Rydberg blockade on a king's graph with vacancies (16 atoms), at detuning Δ = −1

16 atoms sit on a square grid of spacing 1 (dots are empty):
  .  1  2  3  .
  4  5  6  7  8
  9 10 11 12 13
  . 14 15 16  .
A radius of 1.6 blockades 43 pairs. No such pair may be doubly excited. In units of half the Rabi frequency, H = −Σ σˣᵢ − Δk on the allowed configurations, where k counts excited atoms and Δ = −1. Bound the lowest energy E₀.

Bounds, including those on Hψ/ψ, ⟨k⟩ and the cliques' levels, are rounded outwards (lower ones down, upper ones up). Widths come from the printed bounds.

Keeping the blockade only inside the cliques {1,2,5,6}, {3,7,8}, {4,9}, {10,11,14,15}, {12,13,16} enlarges the space, which can only lower the energy. Each clique is then a superatom whose drive grows as √size, with lowest level −(−1 + √(1 + 4×4))/2 > −1.562, −(−1 + √(1 + 4×3))/2 > −1.303 and −(−1 + √(1 + 4×2))/2 = −1, so E₀ ≥ −2×1.562 − 2×1.303 − 1 = −6.73.

Off-diagonal elements are ≤ 0, so E₀ ≥ min Hψ/ψ for any ψ > 0 (Barta). The N(k) configurations with k excitations leave at most F(k) atoms free to be excited. Take ψ = 0.43ᵏ. Then Hψ/ψ (last column) is lowest for an excited set that leaves the most free:
k | N | such a set | its free atoms | F | −k/0.43 + k − 0.43F ≥
0 | 1 | {} | {1…16} | 16 | −6.88
1 | 16 | {1} | {3,7…16} | 11 | −6.06
2 | 77 | {1,3} | {9…16} | 8 | −6.1
3 | 130 | {1,3,9} | {11,12,13,15,16} | 5 | −6.13
4 | 65 | {1,3,9,13} | {11,15} | 2 | −6.17
5 | 4 | {1,3,9,11,13} | {} | 0 | −6.63
So this ψ gives E₀ ≥ −6.88. From above, ψ = 0.35ᵏ weights the rows by N×0.1225ᵏ ≈ 1, 1.96, 1.16, 0.239, 0.0146, 0.000110. The unrounded weights give ⟨k⟩ ≥ 1.155, so E₀ ≤ −(−1 + 2/0.35)⟨k⟩ ≤ −5.44.

Now let ψ be any function of k. Barta gives E₀ ≥ −6.19 if every ratio r(k) = ψ(k+1)/ψ(k) has F(k)r(k) ≤ 6.19 + k − k/r(k−1). Rounding each down:
  r(0) = 6.19/16 → 0.3868
  r(1) = (6.19 + 1 − 1/0.3868)/11 → 0.4186
  r(2) = (6.19 + 2 − 2/0.4186)/8 → 0.4265
  r(3) = (6.19 + 3 − 3/0.4265)/5 → 0.4312
  r(4) = (6.19 + 4 − 4/0.4312)/2 → 0.4567
and finally 6.19 + 5 − 5/0.4567 ≈ 0.24 ≥ 0. This is a tridiagonal eigenproblem with squared off-diagonals (k+1)F(k) = 16, 22, 24, 20, 10. Rayleigh's upper bound replaces F(k) by its mean (k+1)N(k+1)/N(k), giving 16, 2²×77/16 ≈ 19.3, 3²×130/77 ≈ 15.2, 4²×65/130 ≈ 8.00, 5²×4/65 ≈ 1.54.

Or each excited atom brings its own factor:
atoms | neighbours | factor | true occupation ≈
1, 3, 14, 16 | 1: {2,4,5,6} | 0.51 | 0.11
4, 8, 9, 13 | 4: {1,5,9,10} | 0.44 | 0.10
2, 15 | 2: {1,3,5,6,7} | 0.34 | 0.08
5, 7, 10, 12 | 5: {1,2,4,6,9,10,11} | 0.31 | 0.05
6, 11 | 6: {1,2,3,5,7,10,11,12} | 0.34 | 0.05
Of the 293 configurations, none is worse than the first of these three:
  {2,4,8,11} excited, none free: 4 − 2/0.34 − 2/0.44 ≥ −6.428
  {2,4,8,15} excited, none free: 4 − 2/0.34 − 2/0.44 ≥ −6.428
  {1,3,9,11,13} excited, none free: 5 − 2/0.51 − 2/0.44 − 1/0.34 ≥ −6.409
So E₀ ≥ −6.428, against −6.88 with one factor.

Barta's and Rayleigh's bounds, each optimized separately, with parameters counted after symmetry and widths relative to the 5.5216 that driving provably gains:
  ψ(k), from the two tridiagonal eigenvalues (5 parameters): [−6.1891, −5.4580], 13%
  a factor per excited atom (5 parameters): [−6.3996, −5.5088], 16%
  × a function of k (9 parameters): [−5.7851, −5.5134], 4.9%
  × a factor per free atom (14 parameters): [−5.5625, −5.5214], 0.74%
  × pair factors at distance 2 in the blockade graph (25 parameters): [−5.5449, −5.5214], 0.43%
  eigenvector (all 293 configurations): [−5.5217, −5.5216]

Elsewhere ψ(k) gives [−3.25, −3.09] at Δ = −4, [−8.14, −6.88] at Δ = 0, [−14.19, −11.69] at Δ = 2 and [−100.50, −100.07] at Δ = 20. For large Δ the ends approach −5Δ − 10/Δ and −5Δ − 1.54/Δ.